Order of two Bloch levels at Γ in a base-centred orthorhombic lattice with space group C222₁

A particle in the infinite continuum has H = −∇² + V, with

V = C₁ + 2.5 C₂ + C₃
C₁ = cos x cos y
C₂ = cos x sin y sin z
C₃ = sin x sin y sin 2z

The coordinates are the phases bᵢ·r of the conventional cell's reciprocal basis, so ∇² = ∂x² + 0.75∂y² + 1.25∂z², with energies in units of ħ²b₁²/2m. Reciprocal vectors G = (h, j, l) have integer entries with h + j even, and |G|² = h² + 0.75j² + 1.25l².

At Bloch vector k = (0, 0, 0), sector A is odd under (x, y, z) → (−x, −y, z + π) and (−x, y, −z + π). Sector B is even under (−x, y, −z + π), and odd under (−x, −y, z + π). Bound their lowest levels, E_A and E_B, and Δ = E_B − E_A.

Bounds are rounded outwards (lower ones down, upper ones up), and each term in a sum's upper bound is rounded up. Percentages, and bounds on Δ for this V, come from the printed numbers.

Term by term V ≥ −(1×1 + 2.5×1 + 1×1) = −4.5, and subdividing the cell proves V ≥ v = −2.7.

Sector A has symmetrized waves of kinetic energy 1.25, 1.75, 3, …, of which five are needed.

function | kinetic energy t | mean square
f₁ = cos z | 1.25 | 1/2
f₂ = cos x cos y cos z | 3 | 1/8
f₃ = sin x sin y sin z | 3 | 1/8
f₄ = cos x sin y sin 2z | 6.75 | 1/8
f₅ = sin x sin y sin 3z | 13 | 1/8

C₁f₁ = f₂
C₂f₁ = (1/2) f₄
C₃f₁ = (1/2) f₃ + (1/2) f₅
Vf₁ = f₂ + 0.5 f₃ + 1.25 f₄ + 0.5 f₅

So f₁ has energy θ = 1.25, and squared couplings (after normalization) w₂ = 1²/4 = 0.25, w₃ = 0.5²/4 = 0.0625, w₄ = 1.25²/4 = 0.390625 and w₅ = 0.5²/4 = 0.0625. W = V − v is nonnegative with mean 2.7 in f₁, so Cauchy–Schwarz gives W ≥ |Wf₁⟩⟨Wf₁|/⟨f₁, Wf₁⟩ (Aronszajn). This rank-one term lifts the lowest level of −∇² + v from −1.45 to at least E, for any E between that and the next level, −0.95, at which Σ w/(t + v − E) ≤ 2.7²/(E + 1.45) − 2.7. At E = −0.96 the left side is 0.3125/1.26 + 0.390625/5.01 + 0.0625/11.26 ≤ 0.249 + 0.078 + 0.006 = 0.333 and the right is at least 12.177, so E_A ≥ −0.96. V averages 0 in f₂, so f₁ + u f₂ has energy (1.25 + 0.5 u + 0.75 u²)/(1 + 0.25 u²), and u = −0.53 gives E_A ≤ 1.12.

Sector B starts at t = 1.25, 1.75, 3, …, of which six are needed.

function | t | mean square
g₁ = sin z | 1.25 | 1/2
g₂ = cos x sin y | 1.75 | 1/4
g₃ = sin x sin y cos z | 3 | 1/8
g₄ = cos x cos y sin z | 3 | 1/8
g₅ = cos x sin y cos 2z | 6.75 | 1/8
g₆ = sin x sin y cos 3z | 13 | 1/8

C₁g₁ = g₄
C₂g₁ = (1/2) g₂ − (1/2) g₅
C₃g₁ = (1/2) g₃ − (1/2) g₆
Vg₁ = 1.25 g₂ + 0.5 g₃ + g₄ − 1.25 g₅ − 0.5 g₆

Here θ = 1.25, and w₂ = 1.25²/2 = 0.78125, w₃ = 0.5²/4 = 0.0625, w₄ = 1²/4 = 0.25, w₅ = 1.25²/4 = 0.390625 and w₆ = 0.5²/4 = 0.0625. Now W has mean 2.7, and E = −1.01 lies between −1.45 and −0.95. The sum is 0.78125/0.06 + 0.3125/1.31 + 0.390625/5.06 + 0.0625/11.31 ≤ 13.021 + 0.239 + 0.078 + 0.006 = 13.344, against 2.7²/0.44 − 2.7 ≥ 13.868, so E_B ≥ −1.01. V averages 0 in g₂, so g₁ + u g₂ has energy (1.25 + 1.25 u + 0.875 u²)/(1 + 0.5 u²), and u = −1.1 gives E_B ≤ 0.59.

So far −2.13 ≤ Δ ≤ 1.55, which leaves the order open. Now let P project on a sector's n functions of least kinetic energy, listed above or not. Ritz's upper bound ignores the rest. Schur's lower bound keeps the couplings to them, but lowers V to −2.7 among them. Aronszajn's lowers W = V + 2.7 ≥ 0 to WP(PWP)⁻¹PW, and also bounds the second level, which Temple's inequality needs.

sector | n | Ritz (upper) | Schur | Aronszajn | Temple | (upper − best lower)/splitting | time
A | 1 | 1.25 | −0.96 | −0.96 | no bound | 324% | 4 ms
A | 4 | 1.09 | 0.87 | 0.93 | −19.72 | 23% | 4 ms
A | 9 | 1.017 | 0.997 | 0.998 | 0.807 | 2.8% | 5 ms
A | 20 | 1.0108 | 1.0015 | 1.0017 | 0.8769 | 1.3% | 6 ms
A | 46 | 1.003697 | 1.003625 | 1.003626 | 1.001332 | 0.010% | 10 ms
A | 103 | 1.0036350 | 1.0036332 | 1.0036332 | 1.0035521 | 0.00026% | 25 ms
B | 1 | 1.25 | −1.30 | −1.01 | no bound | 331% | 4 ms
B | 5 | 0.47 | 0.20 | 0.24 | −0.32 | 34% | 4 ms
B | 11 | 0.344 | 0.313 | 0.315 | 0.226 | 4.3% | 5 ms
B | 26 | 0.3253 | 0.3205 | 0.3206 | 0.2957 | 0.69% | 6 ms
B | 58 | 0.321472 | 0.321426 | 0.321427 | 0.320872 | 0.0066% | 12 ms
B | 128 | 0.32143104 | 0.32143089 | 0.32143089 | 0.32142798 | 2.2×10⁻⁵% | 34 ms

Hence −0.68220411 ≤ Δ ≤ −0.68220216, and B is lower. Among all the levels at this k (uncertified), E_A is band 3 and E_B is band 2.

First-order perturbation theory gives Δ = 0, missing the splitting. Second order gives 1.25 − 0.3125/1.75 − 0.390625/5.5 − 0.0625/11.75 ≈ 0.9951 for A, which is provably too low, by about 1.3% of |Δ|. For B it gives 1.25 − 0.78125/0.5 − 0.3125/1.75 − 0.390625/5.5 − 0.0625/11.75 ≈ −0.5674, which is provably too low, by about 130% of |Δ|.

By Hellmann–Feynman, ⟨C⟩ is a level's slope in that term's amplitude. Every term has mean 0 in f₁ and g₁. The means in the converged states are uncertified, and the last column is proved.

term | mean in state A | in state B | Δ without the term
C₁ | −0.25 | −0.19 | [−0.711, −0.710]
C₂ | −0.06 | −0.44 | [−0.000001, 0.000001]
C₃ | −0.08 | −0.04 | [−0.700, −0.699]